3 to 30 fermions held together by a power-law potential in two dimensions

N identical fermions move in the two-dimensional continuum at zero total momentum, with H = Σpᵢ²/2m + Σv(rᵢⱼ) over all pairs and v(r) = r⁴. Units are ħ = m = 1. They have two spin states. Bound the bottom E of the spectrum when these hold 2 + 1, 5 + 5, 7 + 7 or 15 + 15 particles.

Bounds are rounded outwards (lower ones down, upper ones up), with each boson energy in the summary rounded up. Gaps come from the printed numbers.

Pairs. At zero total momentum H is the sum over pairs of ap² + v with a = 2/N (Hall–Post), so an even pair is above that operator's lowest even level, and an odd pair above its lowest odd one. Even pairs outnumber odd ones by at most Σ(column − row) over the Young diagram whose columns are the spin populations.
Stars. H is also half the sum, over each choice of a central particle, of the others moving independently around it in ap² + v with a = 1/(N − 1) (Lévy-Leblond). They must fill its levels by Pauli's rule. Let Fₙ be the sum of the lowest n states; labels such as 1p count the levels within a partial wave. A spin state with n particles then contributes [(N − n)Fₙ + nFₙ₋₁]/2.
Upper bounds come from determinants of oscillator orbitals, the lowest being exp(−r²/2s), filled in the order x, y, xx, xy, …. With Q quanta, their internal kinetic energy is (Q + (N − 1))/2s, and their potential energy is a sum of Talmi integrals Iₖ, the means of v in the densities r²ᵏ exp(−r²/2s). As v is convex in r², any tangent α + λr² lies below it, and that solvable problem bounds E from the same side (envelope theory).

N = 2 + 1. At a = 2/3 the even and odd levels are at least 1.789 and 4.116. The diagram gives 0, so on average at least 1.5 of the 3 pairs are odd, and E ≥ 1.5 × 1.789 + 1.5 × 4.116 ≥ 8.85. At a = 1/2 the lowest states are at or above 1.477 (1s) and 3.398 (1p ×2), so E ≥ 0.5 F₂ + 2 F₁ = 0.5 × 4.875 + 2 × 1.477 ≥ 5.39. The determinant has Q = 1 and ⟨H⟩ = 1.5/s + (3/2)I₀ + (3/2)I₁. At s = 0.25, I₀, I₁, … ≈ 0.5000, 1.500, so ⟨H⟩ ≈ 6.00 + 3.00 and E ≤ 9.00. The tangent at r = 0.954 has α ≈ −0.8283 and λ ≈ 1.820, so E ≥ 3α + 3√(6λ) ≥ 7.42.

N = 5 + 5. At a = 1/5 the even and odd levels are at least 0.801 and 1.844. The diagram gives −15, so at least 30 of the 45 pairs are odd, and E ≥ 15 × 0.801 + 30 × 1.844 ≥ 67.33. At a = 1/9 the lowest states are at or above 0.541 (1s), 1.246 (1p ×2) and 2.063 (1d ×2), so E ≥ 5 F₅ + 5 F₄ = 5 × 7.159 + 5 × 5.096 ≥ 61.27. The determinant has Q = 12 and ⟨H⟩ = 10.5/s + (681/64)I₀ + (399/16)I₁ − (117/32)I₂ + (159/16)I₃ + (201/64)I₄. At s = 0.146, I₀, I₁, … ≈ 0.1705, 0.5116, 1.023, 1.705, 2.558, so ⟨H⟩ ≈ 71.92 + 35.81 and E ≤ 107.73. The tangent at r = 0.903 has α ≈ −0.6649 and λ ≈ 1.631, so E ≥ 45α + 21√(20λ) ≥ 90.01.

N = 7 + 7. At a = 1/7 the even and odd levels are at least 0.640 and 1.474. The diagram gives −35, so at least 63 of the 91 pairs are odd, and E ≥ 28 × 0.640 + 63 × 1.474 ≥ 110.7. At a = 1/13 the lowest states are at or above 0.424 (1s), 0.975 (1p ×2), 1.614 (1d ×2), 1.723 (2s) and 2.322 (1f ×2), so E ≥ 7 F₇ + 7 F₆ = 7 × 9.647 + 7 × 7.325 ≥ 118.8. The determinant has Q = 22 and ⟨H⟩ ≈ 17.5/s + 4590 s². At s = 0.124, ⟨H⟩ ≈ 141.13 + 70.58 and E ≤ 211.8. The tangent at r = 0.896 has α ≈ −0.6445 and λ ≈ 1.606, so E ≥ 91α + 35√(28λ) ≥ 176.0.

N = 15 + 15. At a = 1/15 the even and odd levels are at least 0.3855 and 0.8868. The diagram gives −195, so at least 315 of the 435 pairs are odd, and E ≥ 120 × 0.3855 + 315 × 0.8868 ≥ 325.6. At a = 1/29 the lowest states are at or above 0.2484 (1s), 0.5714 (1p ×2), 0.9458 (1d ×2), 1.0096 (2s), 1.3606 (1f ×2), 1.4631 (2p ×2), 1.8092 (1g ×2), 1.9398 (2d ×2) and 1.9848 (3s), so E ≥ 15 F₁₅ + 15 F₁₄ = 15 × 19.4226 + 15 × 17.4378 ≥ 552.9. The determinant has Q = 80 and ⟨H⟩ ≈ 54.5/s + 42360 s². At s = 0.0863, ⟨H⟩ ≈ 631.518 + 315.484 and E ≤ 947.1. The tangent at r = 0.882 has α ≈ −0.60517 and λ ≈ 1.5558, so E ≥ 435α + 109√(60λ) ≥ 789.8.

Summary. The first bound puts every pair in the even level. The gap is between the best lower bound and the upper one, relative to the trial state's kinetic energy.
N | no Pauli rule | parity | stars | envelope | upper bound | gap
2 + 1 | 5.36 | 8.85 | 5.39 | 7.42 | 9.00 | 2.5% (parity)
5 + 5 | 36.04 | 67.33 | 61.27 | 90.01 | 107.73 | 25% (envelope)
7 + 7 | 58.2 | 110.7 | 118.8 | 176.0 | 211.8 | 25% (envelope)
15 + 15 | 167.6 | 325.6 | 552.9 | 789.8 | 947.1 | 25% (envelope)
Subtracting the energy of a Gaussian state of as many bosons proves that antisymmetry costs at least 8.85 − 5.46 = 3.39 for N = 3, 90.01 − 36.65 = 53.36 for N = 10, 176.0 − 59.3 = 116.7 for N = 14 and 789.8 − 170.3 = 619.5 for N = 30.